Sturmian bounds for H₁₁¹⁰⁺ as a capped pentagonal antiprism

Nuclei 1–5 (charge 1) are at height z = 0.9, 1.275 from the z axis, at azimuths 0°, 72°, …, 288°; nuclei 6–10 (charge 1) are at height z = −0.9, 1.275 from the z axis, at azimuths 36°, 108°, …, 324°; nucleus 11 (charge 1) is at (0,0,1.8). They are held fixed. An electron in ℝ³, at distances r₁, …, r₁₁ from them, has H = −½Δ − 1/r₁ − … − 1/r₁₁ in atomic units. We enclose its ground energy E.

Bounds are rounded outwards (lower ones down, upper ones up), and the ratios Mv/v up for E's lower bound and down for its upper one. Gaps and percentages of −E come from the printed bounds.

The point group C₅v makes the sites within {1–5} and {6–10} equivalent. The table gives the distances Rᵢⱼ, the potential of the other charges Zⱼ, and ⟨H⟩ (rounded up) in each nucleus's own 1s orbital. Distances, overlaps and matrices are shown rounded, but used unrounded.
site | to 1–5 | to 6–10 | to 11 | Σ Zⱼ/Rᵢⱼ | 1s energy
1 | 1.50 (×2), 2.43 (×2) | 1.96 (×2), 2.74 (×2), 3.12 | 1.56 | 4.87 | −5.03
6 | 1.96 (×2), 2.74 (×2), 3.12 | 1.50 (×2), 2.43 (×2) | 2.99 | 4.56 | −4.79
11 | 1.56 (×5) | 2.99 (×5) | – | 4.88 | −4.99
Site 1 gives E ≤ −5.03, and merging all 11 units of charge gives E ≥ −60.5.

In the inner product of −½Δ + k²/2, k/rᵢ = Σₙ Pᵢₙ/n, where Pᵢₙ projects on the n² Sturmians of shell n about site i (hydrogen orbitals, all with exponent k). So H ≥ −k²/2 exactly when K = Σ ZᵢPᵢₙ/n is at most k (Birman–Schwinger). Past shell N, replacing 1/n by 1/(N+1) raises K and gives a lower bound on E, while replacing it by 0 gives an upper bound. As Σₙ Pᵢₙ = 1, either leaves a finite matrix.

For N = 1, K ≤ 5.5 + ½Σ ZᵢPᵢ₁, and that sum's nonzero eigenvalues are those of Mᵢⱼ = S(Rᵢⱼ)Zⱼ, with the overlap S(R) = (1+kR)e^(−kR). For a positive v, the top one lies between the least and greatest (Mv)ᵢ/vᵢ (Collatz–Wielandt). At k = 6.1, S(1.50) = 0.0011, S(1.56) = 0.00077 and the rest are under 0.0005. With v = 1 the greatest ratio is 1.004. So K ≤ 5.5 + 1.004/2 ≤ 6.1, and E ≥ −18.605.
For the upper bound, K ≥ Σ ZᵢPᵢ₁. At k = 1.9, S(1.50) = 0.223, S(1.56) = 0.204, S(1.96) = 0.113, S(2.43) = 0.056, S(2.74) = 0.034, S(2.99) = 0.023 and S(3.12) = 0.018. Here are M, with its columns summed over equivalent sites, and a v:
M | 1–5 | 6–10 | 11 | v | Mv/v
1 | 1.558 | 0.313 | 0.204 | 2 | 1.918
6 | 0.313 | 1.558 | 0.023 | 1 | 2.230
11 | 1.022 | 0.115 | 1 | 2 | 2.079
So K reaches 1.918 ≥ 1.9, and E ≤ −1.805.

More shells, with k tuned, give these bounds in interval arithmetic. Only functions invariant under C₅v are needed, as the ground state is positive.
N | functions | tail 11/(N+1) | lower | upper | gap/(−E) | time
1 | 3 | 11/2 | −18.1 | −1.8 | 264% | 20 ms
2 | 11 | 11/3 | −9.53 | −3.16 | 103% | 20 ms
3 | 26 | 11/4 | −6.94 | −4.40 | 41% | 20 ms
4 | 50 | 11/5 | −6.35 | −5.39 | 16% | 30 ms
6 | 134 | 11/7 | −6.198 | −6.117 | 1.3% | 30 ms
8 | 282 | 11/9 | −6.186 | −6.165 | 0.34% | 70 ms
12 | 837 | 11/13 | −6.1806 | −6.1748 | 0.094% | 0.6 s
16 | 1856 | 11/17 | −6.1795 | −6.1771 | 0.039% | 3.4 s
From N = 8 to 16 the gap falls like N^−3.1. The upper bound passes site 1's −5.03 by N = 4. An uncertified Ritz calculation in 509 Gaussians gives −6.1786.

A cut only misprices the weight beyond it. Here, uncertified, are the N = 16 trial state's weights ⟨Pᵢₙ⟩ in percent, the Gaussians' ⟨1/rᵢ⟩ = −∂E/∂Zᵢ, and the same derivative of the N = 2 lower bound.
site | n=1 | 2 | 3 | 4 | 5 | 6 | n>6 | ⟨1/rᵢ⟩ | at N=2
1 | 6.6 | 18.2 | 30.1 | 27.5 | 12.9 | 3.3 | 1.4 | 0.708 | 1.79
6 | 2.0 | 7.6 | 18.5 | 28.4 | 25.8 | 12.9 | 4.8 | 0.532 | 1.42
11 | 7.5 | 20.3 | 31.1 | 25.1 | 10.5 | 3.5 | 2.0 | 0.734 | 2.08
So ⟨−½Δ⟩ ≈ −6.179 + 5×0.708 + 5×0.532 + 0.734 ≈ 0.76. Cutting only some sites from 12 shells to 2 drops the lower bound from −6.181 to −7.679 for {6–10} (24% of −E), −7.021 for {1–5} (14%) and −6.290 for {11} (1.8%).

Changing the charge of {1–5}, at N = 12:
charge | E
0.25 | [−3.9811, −3.9761]
0.5 | [−4.6158, −4.6111]
0.75 | [−5.3424, −5.3381]
1 | [−6.1806, −6.1748]
1.25 | [−7.1006, −7.0908]
1.5 | [−8.072, −8.054]
E is concave in it, with slope −5⟨1/r₁⟩. So the chords from 1 to 0.75 and 1.25 prove 0.66 ≤ ⟨1/r₁⟩ ≤ 0.741.